Extinction rate of a population with dormancy

Each site of an infinite chain is empty (0) or holds a particle (active, A, or dormant, D). Strings of adjacent sites change as follows:
A → 0 at rate 1
A → D at rate 0.5
D → A at rate 0.75
A0 → AA and 0A → AA at rate 0.25 each
Bound the gap α above the empty state: the supremum of the rates at which the mean particle number decays exponentially from every finite start.

Bounds are rounded outwards (lower ones down, upper ones up). Percentages come from the printed bounds.

Let [w] count the occurrences of a pattern w, with * for any site, and let a prime denote the expected rate of change. Empty sites can be eliminated, as in [A0] = [A] − [AA] − [AD]. Then
[A]′ = −[A] + 0.75[D] − 0.5[AA] − 0.25[AD] − 0.25[DA]
[D]′ = 0.5[A] − 0.75[D]
[AA]′ = 0.5[A] − 3.5[AA] + 0.5[AD] + 0.5[DA] + 0.5[A*A] − 0.5[AAA] − 0.5[ADA]
[AD]′ = 0.5[AA] − 2.25[AD] + 0.75[DD] + 0.25[A*D] − 0.25[AAD] − 0.25[ADD]
[DA]′ = 0.5[AA] − 2.25[DA] + 0.75[DD] + 0.25[D*A] − 0.25[DAA] − 0.25[DDA]
[DD]′ = 0.5[AD] + 0.5[DA] − 1.5[DD]

Lower bounds. These equations need not close. It is enough to find a combination F, at least a multiple of the particle number, with F′ ≤ −γF in every finite configuration; then α ≥ γ.
- F = 2[A] + 3[D] has F′ = −0.5[A] − 0.75[D] − [AA] − 0.5[AD] − 0.5[DA]. On the configurations A, D, AA, AD, DA, DD, −F′/F is 0.25, 0.25, 0.50, 0.35, 0.35, 0.25. In general −F′ − 0.25F = [AA] + 0.5[AD] + 0.5[DA] ≥ 0, so α ≥ 0.25.
- F = 61[A] + 100[D] − 15[AA] − 17[AD] − 17[DA] − 21[DD] = 46[A] + 79[D] + 15[0A] + 19[0D] + 2[AD] + 2[D0] has F′ = −18.5[A] − 29.25[D] + 5[AA] + 5[AD] + 5[DA] + 6[DD] − 7.5[A*A] − 4.25[A*D] + 7.5[AAA] + 4.25[AAD] + 7.5[ADA] + 4.25[ADD] − 4.25[D*A] + 4.25[DAA] + 4.25[DDA]. On the configurations A, D, AA, AD, DA, DD, −F′/F is 0.30, 0.29, 0.30, 0.30, 0.30, 0.29. In general −F′ − 0.29F = 0.16[A] + 0.25[D] + 0.07[0A] + 0.58[A0] + 0.51[AD] + 0.09[DD] + 7.5[A0A] + 4.25[A0D] + 4.25[D0A] ≥ 0, so α ≥ 0.29.

Upper bounds. Ending the process once its particles span more than 2 sites only speeds the decay. The shapes A, D, AA, AD, DA, DD then have the generator G = [[−2,0.5,0.5,0,0,0], [0.75,−0.75,0,0,0,0], [2,0,−3.5,0.5,0.5,0], [0,1,0.75,−2.5,0,0.5], [0,1,0.75,0,−2.5,0.5], [0,0,0,0.75,0.75,−1.5]]. The vector f = (12, 24, 15, 24, 24, 32) has −Gf = (4.5, 9, 4.5, 8.75, 8.75, 12) ≤ 0.375f, so α ≤ 0.375. Widths 1, 2, 3, 5, 7 with f optimized give 0.501, 0.371, 0.323, 0.3001, 0.29749 (the last in 2 s).

An F with F′ ≥ −γF likewise gives α ≤ γ. Linear programs over the patterns up to each length, verified in integers, give:
length | α ≥ | α ≤ | seconds
1 | 0.250 | 0.407 | 0.2
2 | 0.2958 | 0.326 | 0.2
3 | 0.29706 | 0.3058 | 0.3
4 | 0.29715 | 0.2999 | 0.7
5 | 0.29717 | 0.29801 | 8

So 0.29717 ≤ α ≤ 0.29749, a width of 0.11% of the upper bound. Counts of single sites reach 84% of the upper bound.